How low can the lattice energy of rigid-ion CsNaO be, over all crystal structures?

Ions are modelled as classical hard spheres with central point charges: Cs⁺ of radius 1.7 Å, Na⁺ of radius 1 Å and O²⁻ of radius 1.4 Å. Two ions that don't overlap have the energy Z_i Z_j/r, with r in Å, so the unit is e²/(4πε₀ Å), about 14.4 eV. The radii only define a model, which needn't reproduce a real compound. Bound E₀, the infimum of the Ewald energy per formula unit over all periodic arrangements with the composition CsNaO, at any density and with any cell.

Bounds are rounded outwards (lower ones down, upper ones up), and the separate crystals' energies up. Gaps come from the printed bounds, as does the final percentage saved, which is rounded up.

Onsager spreads each charge over its ion's surface. By Newton's theorem no pair energy changes, and the total with the self-energies Z²/(2R) is a nonnegative field energy. So E₀ ≥ −(1/1.7 + 1/1 + 4/1.4)/2 ≈ −(0.5882 + 1 + 2.8571)/2 ≥ −2.223. Shells of like sign may overlap, since that only lowers their repulsion. So the cations' shells can grow by δ if the anions' shrink by δ. The best δ solves 1/(1.7 + δ)² + 1/(1 + δ)² = 4/(1.4 − δ)², and δ = −0.13 gives E₀ ≥ −(1/1.57 + 1/0.87 + 4/1.53)/2 ≈ −(0.6369 + 1.1494 + 2.6144)/2 ≥ −2.201.

The contact distances are Cs–Cs 3.4, Cs–Na 2.7, Cs–O 3.1, Na–Na 2, Na–O 2.4, O–O 2.8, and the radius ratios are 1.21 and 0.71. Each structure type (or its antitype) below has its free parameters tuned within a range and is shrunk until ions touch. Only the nearest shells are listed.
type | O around Cs | O around Na | touching, to 0.5% | volume (Å³) | E, at most
PbFCl (c/a = 1.47) | 6 at 3.10, 8 at 5.25 | 4 at 2.40, 8 at 4.86 | Cs–O, Na–O | 55.5 | −1.8938
half-Heusler | 4 at 3.10, 12 at 5.94 | 4 at 3.10, 12 at 5.94 | Cs–O | 91.7 | −1.6254
The first is P4/nmm (origin choice 1) with a = 4.228 and c/a = 1.468, O at (0, 1/2, 0.183), Na at (0, 0, 0), Cs at (0, 1/2, 0.683). Separate crystals, (1/2) Cs₂O (fluorite type, −1.6254 each) + (1/2) Na₂O (fluorite type, −2.0994 each), give −1.8624.
The PbFCl type lies 0.3072 above the better smearing bound. No shells overlap in it, so all of that is field energy.

More generally, replace each pair energy by a smooth h_ij(r) that is no larger beyond contact. If the matrix of Fourier transforms ĥ_ij(k) is positive semidefinite, the sum of h over all pairs and self-pairs is a sum of squares over k, so E₀ ≥ −[h_CsCs(0) + h_NaNa(0) + h_OO(0)]/2. A semidefinite program takes h_ij as a Gaussian-smoothed pair energy plus a polynomial in r² times a Gaussian, and interval arithmetic verifies it. Its dual is the relaxed optimum, a set of neighbour shells (uncertified, and counted only above 0.02 neighbours) that no crystal need have. Gaps are relative to the best lattice energy found.
method | O touching Cs | O touching Na | h_CsCs(0), h_NaNa(0), h_OO(0) | lower bound | gap | seconds (per Gaussian width)
ionic radii | – | – | 0.588, 1.000, 2.857 | −2.223 | 17% | –
shifted radii | – | – | 0.6369, 1.1494, 2.6144 | −2.201 | 16% | –
degree 3 | 4.82 | 8.54 | 0.573, 1.027, 2.470 | −2.035 | 7.5% | 1.6
degree 7 | 3.88 | 7.28 | 0.5577, 0.9936, 2.4180 | −1.9847 | 4.8% | 2.9
degree 15 | 3.83 | 6.97 | 0.5579, 0.9937, 2.4059 | −1.9788 | 4.5% | 4.2
degree 23 | 3.83 | 6.97 | 0.55803, 0.99388, 2.40533 | −1.9787 | 4.5% | 8.2
So −1.9787 ≤ E₀ ≤ −1.8938.

nearest shells | relaxed optimum | PbFCl type
Cs around Cs | 4.24 at 5.64, 0.99 at 6.48 | 4 at 3.76, 4 at 4.23
Na around Cs | 4.84 at 3.22, 8.46 at 4.69 | 4 at 2.89, 4 at 4.74
O around Cs | 3.83 at 3.10, 7.67 at 5.34 | 6 at 3.10, 8 at 5.25
Na around Na | 6.39 at 2.32, 14.3 at 3.82 | 4 at 2.99, 4 at 4.23
O around Na | 6.97 at 2.40, 15 at 4.45 | 4 at 2.40, 8 at 4.86
O around O | 12.3 at 3.80, 9.03 at 5.78 | 4 at 3.76, 4 at 4.23
Without the hard cores between like charges, the gap grows by less than a hundredth of itself.

So forming CsNaO from the separate crystals above can save at most 6.3% of their lattice energy.